Choosing moments to bound the energy of a seven-site cluster with 12 bonds in the Hubbard model

The seven sites have one orbital each, and the 12 bonds are 1–2–…–7, 1–4, 1–6, 2–6, 3–5, 3–6 and 4–6. The Hamiltonian is H = −t Σ hᵢⱼ + U Σ nᵢ↑nᵢ↓, where hᵢⱼ = Σσ (c†ᵢσ cⱼσ + h.c.) hops along a bond. Here t = 1 and U = 4, so energies are in units of t.

E₀ is the lowest energy of this finite lattice model with nine electrons. Which of 10 families of constraints raise a lower bound on it most cheaply?

Bounds are rounded outwards (lower ones down, upper ones up). Unless stated otherwise, gaps and percentages come from the printed numbers.

The one-electron levels are −3.848, −0.725, −0.355, 0, 1.107, 1.821 and 2, so nine free electrons leave an open shell, with one in the orbital at 1.107, at a total of −8.75. With the interaction, the best determinant found gives E₀ ≤ 2.2531, and a Lanczos vector of spin 1/2 over 735 determinants gives E₀ ≤ 1.4898. Their difference, 0.7633, serves as the correlation energy.

A ground state chosen with total Sᶻ = ½ makes the matrix ⟨A†B⟩ positive semidefinite for A, B in any list of operators, and has ⟨A†(Σnᵢ − 9)⟩ = ⟨A†(Sᶻ − ½)⟩ = 0, so the least ⟨H⟩ under these conditions is a lower bound. The first list has 1, cᵢσ, nᵢ, nᵢ↑nᵢ↓, cᵢ↑cᵢ↓, the spins Sᵢ and their adjoints. Averaging over the symmetry (1↔2, 3↔4) leaves 178 unknown moments, and the bound is −0.6980. No state has the optimal moments found. They make site 6 empty, single and double with probabilities p₀ = 0.000, p₁ = 1.000 and p₂ = 0.000, for which Cauchy–Schwarz limits √(⟨h₁₆⟩² + ⟨h₂₆⟩² + ⟨h₃₆⟩² + ⟨h₄₆⟩² + ⟨h₅₆⟩² + ⟨h₆₇⟩²) to √(8p₁)(√p₀ + √p₂) = 0.00, yet they have √(0.682² + 0.682² + 0.233² + 0.233² + 0.869² + 1.343²) = 1.90.

At site 1 the equations of motion are
  [c₁↑, H] = −c₂↑ − c₄↑ − c₆↑ + 4n₁↓c₁↑,
  [n₁↓c₁↑, H] = 4n₁↓c₁↑ − (n₁↓c₂↑ − S⁻₁c₂↓ + c†₂↓c₁↑c₁↓) − (n₁↓c₄↑ − S⁻₁c₄↓ + c†₄↓c₁↑c₁↓) − (n₁↓c₆↑ − S⁻₁c₆↓ + c†₆↓c₁↑c₁↓).
They suggest some of these 10 candidates, each taken together with adjoints, spin-rotated images and i ↔ j:
- Hubbard operators: nᵢ↓cᵢ↑ on the 7 sites
- hops: Σσ c†ᵢσ cⱼσ on the 12 bonds
- singlet pairs: cᵢ↑cⱼ↓ − cᵢ↓cⱼ↑ on the 12 bonds
- spin-dressed electrons: Sᶻᵢcⱼ↑ + S⁻ᵢcⱼ↓ on the 12 bonds
- charge-dressed electrons: nᵢcⱼ↑ on the 12 bonds
- exchange operators: Sᵢ·Sⱼ on the 12 bonds
- spin twists: Sᵢ×Sⱼ on the 12 bonds
- distant spin dressings: Sᶻᵢcₖ↑ + S⁻ᵢcₖ↓ on the 9 pairs i, k two bonds apart
- distant pairs: cᵢσ cₖσ′ on the 9 pairs i, k two bonds apart
- three-site density matrices: ρ ⪰ 0 on the 22 connected triples

Each round tries every candidate left. The table gives the share of the remaining gap that it closes, and in brackets the moments that it adds. Of those that close at least 2% and a third of the round's largest share, the best per added moment is kept. A row ends when its family is kept, and too large means over 3500 moments. We stop after six rounds. Figures for sets whose bounds aren't printed use unrounded values.

candidate | round 1 | round 2 | round 3 | round 4 | round 5 | round 6
Hubbard operators | 75% (74)
hops | 16% (202) | 0% (174) | 8% (122) | 8% (94) | 4% (58) | 3% (38)
singlet pairs | 17% (86) | 0% (72) | 0% (72) | 0% (72) | 0% (52) | 1% (24)
spin-dressed electrons | 0.1% (443) | 66% (502)
charge-dressed electrons | 26% (385) | 39% (423) | 39% (652) | 35% (834)
exchange operators | 0% (128) | 0% (128) | <0.1% (104) | 1% (60) | 0.5% (60) | 0.4% (24)
spin twists | 0% (107) | 0% (107) | <0.1% (87) | <0.1% (68) | 0% (68) | <0.1% (28)
distant spin dressings | <0.1% (274) | 20% (324) | 46% (639)
distant pairs | 2% (182) | 0% (162) | 0.1% (162) | 0% (129) | 0% (129) | too large
three-site density matrices | 70% (2012) | 55% (1938) | 43% (1594) | 33% (1482) | 24% (1223)

round | added | moments | largest block | seconds for the kept set | E₀ ≥ | gap/correlation energy
1 | Hubbard operators | 252 | 14 | 0.06 | 0.9368 | 72%
2 | spin-dressed electrons | 754 | 24 | 0.6 | 1.3015 | 25%
3 | distant spin dressings | 1393 | 34 | 2.1 | 1.3884 | 13%
4 | charge-dressed electrons | 2227 | 47 | 10 | 1.4236 | 8.7%
5 | three-site density matrices | 3450 | 47 | 29 | 1.4392 | 6.6%
6 | hops | 3488 | 47 | 26 | 1.4407 | 6.4%

The spin-dressed electrons work together with the Hubbard operators: they raise the bound by 0.002 in round 1, but by 0.3647 in round 2. Once the Hubbard operators are in, the gain from three-site density matrices falls from 1.538 to 0.301. Leaving one family out of the final set multiplies its gap by 3.6 (Hubbard operators), 3.0 (spin-dressed electrons), 1.66 (distant spin dressings), 1.32 (charge-dressed electrons), 1.30 (three-site density matrices) and 1.03 (hops).

Here are some uncertified moments of the optima found, beside the symmetry-averaged trial state's. Spin correlations are left out where the energy needn't fix them yet.

moment | round 1 | round 2 | round 6 | trial state
⟨n₁⟩ | 1.332 | 1.343 | 1.354 | 1.359
⟨n₃⟩ | 1.236 | 1.291 | 1.305 | 1.310
⟨n₅⟩ | 1.276 | 1.280 | 1.281 | 1.279
⟨n₆⟩ | 1.186 | 1.127 | 1.103 | 1.093
⟨n₇⟩ | 1.400 | 1.326 | 1.298 | 1.288
⟨n₁↑n₁↓⟩ | 0.356 | 0.372 | 0.386 | 0.394
⟨n₃↑n₃↓⟩ | 0.261 | 0.319 | 0.336 | 0.343
⟨n₅↑n₅↓⟩ | 0.283 | 0.293 | 0.295 | 0.293
⟨n₆↑n₆↓⟩ | 0.230 | 0.229 | 0.216 | 0.213
⟨n₇↑n₇↓⟩ | 0.411 | 0.348 | 0.323 | 0.314
⟨h₁₂⟩ | 0.842 | 0.726 | 0.733 | 0.750
⟨h₁₄⟩ | 0.848 | 0.872 | 0.847 | 0.840
⟨h₁₆⟩ | 0.498 | 0.571 | 0.574 | 0.569
⟨h₃₄⟩ | 0.509 | 0.508 | 0.498 | 0.510
⟨h₃₅⟩ | 0.670 | 0.550 | 0.543 | 0.535
⟨S₁·S₂⟩ | – | −0.049 | −0.041 | −0.044
⟨S₁·S₄⟩ | – | −0.154 | −0.140 | −0.138
⟨S₁·S₆⟩ | – | −0.048 | −0.041 | −0.042
⟨S₃·S₄⟩ | – | −0.006 | 0.016 | 0.020

The mean occupations per one-electron orbital, each rounded on its own, are:

level | round 1 | round 2 | round 6 | trial state
−3.848 | 1.997 | 1.974 | 1.973 | 1.970
−0.725 | 1.973 | 1.927 | 1.913 | 1.911
−0.355 | 1.889 | 1.850 | 1.832 | 1.836
0.000 | 1.678 | 1.821 | 1.839 | 1.847
1.107 | 0.842 | 0.970 | 0.991 | 1.008
1.821 | 0.405 | 0.262 | 0.248 | 0.235
2.000 | 0.214 | 0.196 | 0.205 | 0.193

With the multipliers checked in interval arithmetic, the families kept give 1.4407 ≤ E₀ ≤ 1.4898. For other values of U, here is the bracket with the first list and Hubbard operators, and the share of it that one more family closes. Families that would need 1800 moments or more in the original model are left out.

U | −8 | −2 | 1 | 2 | 8 | 16
E₀ ≤ | −36.553 | −14.931 | −5.940 | −3.317 | 10.214 | 26.682
E₀ ≥ | −37.739 | −15.243 | −6.013 | −3.547 | 9.298 | 25.531
hops | 0% | 0% | 0% | 0% | 0% | 0%
singlet pairs | 0% | 0% | 0% | 0% | <0.1% | <0.1%
spin-dressed electrons | 17% | 37% | 62% | 64% | 68% | 69%
charge-dressed electrons | 36% | 51% | 45% | 42% | 37% | 36%
exchange operators | 0% | 0% | 0% | 0% | 0% | 0%
spin twists | 0% | 0% | 0% | 0% | 0% | 0%
distant spin dressings | 2% | 7% | 26% | 24% | 17% | 14%
distant pairs | 0% | 0% | 0% | 0% | 0% | 0%